Weighted clusters for the SU(3) Heisenberg model on a bond-depleted triangular lattice, J = (1, 0.5, 0.3)

SU(3) spins, each with three colours, sit on an infinite triangular lattice with 2/7 of its bonds removed. Its 2D cell has seven sites (A, B1 to B6), and B3(−1,1) is B3 shifted by (−1,1) cells. Each cell's 15 bonds form three symmetry classes:
class 1, J₁ = 1: B1–B5, B1–B6, B2–B3, B2–B4, B3–B4, B5–B6 (making triangles)
class 2, J₂ = 0.5: A–B1, A–B2, A–B3(−1,1), A–B4(−1,0), A–B5(0,1), A–B6(−1,1) (making six-arm stars)
class 3, J₃ = 0.3: B1–B3(−1,0), B2–B6, B4–B5(0,1) (making dimers)
H = Σ J Pᵢⱼ counts each bond once. Pᵢⱼ swaps two sites' colours. Bound the ground-state energy per site, e.

Bounds are rounded outwards (lower ones down, upper ones up). Gaps and percentages come from the printed numbers.

Let p₁, p₂, p₃ be the means of ⟨P⟩ over each class. Then e = (6/7)p₁ + (3/7)p₂ + (9/70)p₃. The contents of Young diagrams with at most three rows show 2p₁ + p₂ ≥ −2 on a three-arm star (B1, A, B5, B6) and 2p₁ + p₂ + p₃ ≥ −2 on a four-arm star (B1, A, B5, B6, B3(−1,0)). Multiplying by 0.3 and 9/70 and summing gives e ≥ −0.8572.

Any state bounds e from above. These repeat a unit along the given cell vectors, perhaps with commuting or disjoint gates on top, so that interval arithmetic can evaluate them on the infinite lattice.
optimized unit | repeated by | e ≤
14 unentangled spins | (1,0) (1,−2) | 10⁻⁶
one 10-site and two 9-site clusters | (2,0) (0,2) | −0.7107
one 10-site and two 9-site clusters joined by eight 3-site gates | (2,0) (0,2) | −0.7282

For Anderson's cluster bound, spread one cell's total couplings, 6 for p₁, 3 for p₂ and 0.9 for p₃, over the matching terms in a cluster, to make an operator W. Averaged over its symmetry copies, ⟨W⟩ = 7e in the ground state, so e ≥ λ/7 for its lowest eigenvalue λ. The weights can be tuned, and other terms added with weights that cancel over equivalent places, since neither changes that average. These are five of 38 clusters tried with tuned weights, each the best trade-off of bound and simplicity in its size range, except III, picked as a weaker contrast:
I, B1 with its four neighbours and one further site: B1, B5, B6, A, B3(−1,0), A(0,−1)
II, a class-1 bond with its five neighbours and one further site: B1, B5, B6, B3(−1,0), A(0,−1), B4(0,−1), A, A(1,−1)
III, a class-3 bond with four of its six neighbours and two further sites: B1, B3(−1,0), B5, B4(−1,0), A, A(0,−1), B2, B6(−1,0)
IV, a class-1 triangle with its six neighbours: B1, B5, B6, B2, B3(−1,0), B4(0,−1), A, A(0,−1), A(1,−1)
V, B1 with its four neighbours and six further sites: B1, B5, B6, A, B3(−1,0), B2, B4(−1,0), A(0,−1), B2(−1,0), B4(0,−1), A(1,−1)

The table has certified lower bounds on e, with the number of free weights in brackets. The gap is from a row's best bound to the best trial state's energy, relative to 1.1996, that state's depth below the infinite-temperature energy 33/70.
cluster | sites | bonds by class | equal weights | tuned weights | added pair terms | added three-site terms | gap | seconds
I | 6 | 3+3+1 | −0.9335 | −0.8025 (4) | −0.7998 (7) | −0.7884 (12) | 5.0% | 0.3
II | 8 | 3+5+2 | −0.9400 | −0.7788 (7) | −0.7783 (18) | −0.7718 (47) | 3.6% | 1
III | 8 | 2+6+1 | −0.9978 | −0.9789 (2) | −0.9760 (3) | −0.9758 (4) | 21% | 0.6
IV | 9 | 3+6+3 | −0.9831 | −0.7764 (1) | −0.7758 (2) | −0.7709 (4) | 3.6% | 0.9
V | 11 | 6+7+3 | −0.8953 | −0.7719 (13) | −0.7705 (36) | not run | 3.5% | 18
On V, tuned weights close 74% of the gap from −0.8953 and added pair terms 0.84%. The 6 sites of I beat the 8 of III by 0.1874.

Number the sites of IV from 1 to 9. Each row's terms share its weight evenly.
for | terms | equal weight | mean in a ground state of that W | tuned weight
p₁ | 1–2, 1–3, 2–3 | 6 | −0.972 | 6
p₂ | 1–7, 2–8, 3–9 | 1.5 | 0.154 | 3
p₂ | 4–7, 5–8, 6–9 | 1.5 | −0.984 | 0
p₃ | 1–5, 2–6, 3–4 | 0.9 | 0.219 | 0.9
Equal weights let p₂ be −0.984 on 4–7 but 0.154 on the equivalent 1–7. Tuning gives these two terms the weights 0 and 1.0, and both means become −0.114 in a mixture of the tuned W's lowest states. For the Young diagrams [4,4,1], [4,3,2], [3,3,3], [5,2,2], [5,3,1], W's lowest levels are −5.4352, −5.4293, −5.4157, −5.4132, −5.4028, and no other sector goes below the least of them. With these rounded weights, interval Cholesky factorization proves W ≥ −5.4352, so e ≥ −0.7765. The table's −0.7764 comes from a separate certificate, with the weights tuned to seven decimals.

That optimum still tells apart operators that the lattice makes equivalent. Added terms equalize the set below.
added terms | mean beforehand | weight
P on 1–8, 2–9, 3–7 | 0.478 | −0.008
P on 4–9, 5–7, 6–8 | 0.979 | 0.008
The four earlier weights are now 6, 2.977, 0.023, 0.9. With this rounding, W ≥ −5.4304, so e ≥ −0.7758, a gain of 0.0007.

The best lower bound is the table's entry for V with added pair terms, whose certificate isn't printed. So −0.7705 ≤ e ≤ −0.7282, which is 0.7282 to 0.7705 below the unentangled state's 0.
uncertified mean | optimum of cluster V | best trial state | difference × coefficient in e
p₁ | −0.8682 | −0.9408 | −0.0622
p₂ | −0.1102 | 0.1047 | 0.0921
p₃ | 0.1628 | 0.2586 | 0.0123
The last column adds up to 0.0422, which differs from cluster V's gap of 0.0423 owing to rounding.

Retuning cluster IV, without added terms, at other values of J₃ gives these bounds, beside its uncertified means:
J₃ | e ≥ | p₁ | p₂ | p₃
−0.3 | −0.8607 | −0.87 | −0.10 | 0.54
−0.1 | −0.8182 | −0.89 | −0.09 | 0.45
0.1 | −0.7905 | −0.88 | −0.10 | 0.20
0.5 | −0.7751 | −0.74 | −0.26 | −0.11
0.7 | −0.7912 | −0.67 | −0.33 | −0.26
1.1 | −0.8532 | −0.56 | −0.39 | −0.44
Used as a trial state at another J₃, the original ground state has energy e + ((3/7)p₃)(J₃ − 0.3), which can't be below that row's bound. Since e ≤ −0.7282, J₃ = 1.1 gives p₃ ≥ (−0.8532 + 0.7282)/(12/35) ≥ −0.365 and J₃ = −0.3 gives p₃ ≤ (−0.8607 + 0.7282)/(−9/35) ≤ 0.516.